LiH³⁺ at a bond length of 1.5: from a local energy fitted at a few configurations to a proof

An electron moves around two fixed nuclei on the z axis: A, of charge 3, at z = −0.75, and B, of charge 1, at z = 0.75. Its distances are a from A and b from B. E is the ground-state energy. In atomic units, without the constant Coulomb energy between A and B,
  H = −∇²/2 + V, with V = −3/a − 1/b.
A large variational calculation gives E ≈ −5.17336 (computed), and the continuum starts at 0. The task is to prove a lower bound without a basis set.

Use the prolate spheroidal coordinates λ = 2(a + b)/3 and μ = 2(a − b)/3, and let p = λ² − μ², so that λ ≥ 1, −1 ≤ μ ≤ 1 and V = 8μ/(3p) − 16λ/(3p). The lowest state is unique and has no nodes, so it is a function of λ and μ. With Δ = ∇²,
  |∇λ|² = 16(λ² − 1)/(9p), |∇μ|² = 16(1 − μ²)/(9p), ∇λ·∇μ = 0, Δλ = 32λ/(9p), Δμ = −32μ/(9p).

The local energy of φ = exp(−S) is
  W = Hφ/φ = V + ΔS/2 − |∇S|²/2.
For any state ψ of this form, integration by parts gives ⟨ψ|H − W|ψ⟩ = ∫|∇ψ − ψ∇φ/φ|²/2 ≥ 0, so E ≥ inf W (Barta's inequality). Here S must be finite inside the region. It may have cusps, but no kink across a surface, which would add a delta function to W. It is easy to choose the coefficients that maximize the lowest W on a sample of configurations, but that proves nothing, since the optimum tends to push W down wherever it is not sampled. So minimize W numerically to find a counterexample, a simple configuration where W is lower, add it to the sample, and optimize again. The coefficients are rounded one at a time, optimizing the rest again. Rounding can lower W a little. The final bound is a round number just below inf W, and its gap to E comes from the printed numbers. Where W can diverge, the constraint is that its leading coefficient is not negative. Limits are for ε → 0⁺.

Take S = αλ + βμ + γ ln(2 + μ²) + δ ln(0.2 + μ²), for which
  W = −8α²(λ² − 1)/(9p) + 16(α − 3)λ/(9p) + 8(3 − 2β)μ/(9p) + 16δ(1 − μ²)/(9p(0.2 + μ²)) − 32δμ²/(9p(0.2 + μ²)) − 32δμ²(1 − μ²)/(9p(0.2 + μ²)²) + 16γ(1 − μ²)/(9p(2 + μ²)) − 32γμ²/(9p(2 + μ²)) − 32γμ²(1 − μ²)/(9p(2 + μ²)²) − 8(1 − μ²)(β + 2δμ/(0.2 + μ²) + 2γμ/(2 + μ²))²/(9p).
The last two terms of S were picked by scanning about 35 simple ones, with constants sized from the variational wave function. That scan already optimized S over all configurations, and proved E ≥ −5.255 with
  S = 2.32λ + 1.495μ − 0.86 ln(2 + μ²) − 0.08 ln(0.2 + μ²).
Here the coefficients are found again from a sample, and the known optimum's gap to E sets how finely to round, and when to stop.

Begin with a sample of typical configurations, drawn at random from the variational wave function and moved to the nearest points of a coarse grid:
  λ = 1.5, μ = −0.5 (0.75 from A): W ≈ −4.6667 + 1.3333α + 0.44444β + 0.032922γ − 1.1523δ − (0.74536α)² − (0.57735β − 0.2566γ − 1.283δ)²
  λ = 1.5, μ = −1 (on the axis, 0.38 from A): W = −8α²/9 + 32α/15 + 64β/45 − 128γ/135 − 64δ/27 − 128/15
  λ = 1.25, μ = −0.5 (0.56 from A): W ≈ −6.095 + 1.693α + 0.6772β + 0.05017γ − 1.756δ − (0.6172α)² − (0.7127β − 0.3168γ − 1.584δ)²
  λ = 1.25, μ = −1 (on the axis, 0.19 from A): W = −8α²/9 + 320α/81 + 256β/81 − 512γ/243 − 1280δ/243 − 448/27
  λ = 2.5, μ = −1 (on the axis, 1.1 from A): W ≈ −3.05 + 0.847α + 0.339β − 0.226γ − 0.564δ − (0.943α)²
  λ = 1.1, μ = −0.5 (0.45 from A): W ≈ −7.5 + 2.037α + 0.9259β + 0.06859γ − 2.401δ − (0.441α)² − (0.8333β − 0.3704γ − 1.852δ)²
  λ = 2, μ = −1 (on the axis, 0.75 from A): W = −8α²/9 + 32α/27 + 16β/27 − 32γ/81 − 80δ/81 − 40/9
  λ = 1.25, μ = 0 (in the midplane): W = −8α²/25 − 128β²/225 + 64α/45 + 128γ/225 + 256δ/45 − 64/15
The last three were added one at a time, because the fits to smaller samples gave huge coefficients.

Round 1. The best coefficients for the sample are about δ = 1.4, γ = −0.79, β = 4.128 and α = 2.2, and the lowest W in it is then −4.867. That is above the computed E, so W must be lower somewhere else.
A counterexample is λ = 1, μ = 1 − ε (at B), where
  εW → 8α/9 − 8β/9 − 16γ/27 − 40δ/27 − 4/3.
With these coefficients that is −4.7, so W → −∞. Add it to the sample.

Round 2. The best coefficients for the sample are about δ = 0.28, γ = −1.77, β = 1.506 and α = 2.3, and the lowest W in it is then −5.194.
A counterexample is λ = 1, μ = −0.9 (between A and B, 0.075 from A), where
  W ≈ −40.702 + 9.3567α + 8.4211β − 5.1263γ − 16.071δ − (0.94281β − 0.60393γ − 1.6803δ)².
With these coefficients that is −5.999. Add it to the sample.

Round 3. The best coefficients for the sample are about δ = 0.037, γ = −1.14, β = 1.513 and α = 2.32, and the lowest W in it is then −5.223.
A counterexample is λ = 1, μ = −0.8 (between A and B, 0.15 from A), where
  W ≈ −20.74 + 4.938α + 3.951β − 2.047γ − 8.634δ − (0.9428β − 0.5714γ − 1.796δ)².
With these coefficients that is −5.338. Add it to the sample.

Round 4. The best coefficients for the sample are about δ = −0.008, γ = −1.02, β = 1.515 and α = 2.322, and the lowest W in it is then −5.234.
A counterexample is λ = 1.03, μ = 1 (on the axis, 0.023 from B), where
  W ≈ −46.4149 + 30.0675α − 29.1918β − 19.4612γ − 48.6529δ − (0.942809α)².
With these coefficients that is −5.377. Add it to the sample.

Round 5. The best coefficients for the sample are about δ = −0.008, γ = −1.03, β = 1.508 and α = 2.323, and the lowest W in it is then −5.234.
A counterexample is λ = 1.2, μ = −0.7 (0.38 from A), where
  W ≈ −8.7018 + 2.2456α + 1.3099β − 0.50408γ − 3.2392δ − (0.64164α)² − (0.69079β − 0.3884γ − 1.4016δ)².
With these coefficients that is −5.297. Add it to the sample.

Round 6. The best coefficients for the sample are about δ = −0.066, γ = −0.88, β = 1.507 and α = 2.328, and the lowest W in it is then −5.250.
A counterexample is λ = 1.3, μ = 1 (on the axis, 0.23 from B), where
  W ≈ −6.184 + 3.349α − 2.576β − 1.718γ − 4.294δ − (0.9428α)².
With these coefficients that is −5.291. Add it to the sample.

Round 7. The best coefficients for the sample are about δ = −0.072, γ = −0.88, β = 1.496 and α = 2.32, and the lowest W in it is then −5.251.
No configuration is much lower now. With S = 2.32λ + 1.496μ − 0.88 ln(2 + μ²) − 0.072 ln(0.2 + μ²), the inequality W ≥ −5.26, with its denominators cleared, was verified rigorously for all configurations by Bernstein subdivision. That proves E ≥ −5.26, which leaves a gap of 0.087 to the computed E. This bound is worse than the −5.255 that the scan had already proved. Without rounding, the lowest W in the sample could reach −5.250 (computed). So no coefficients can give more than about that, and the rest of the gap needs more terms.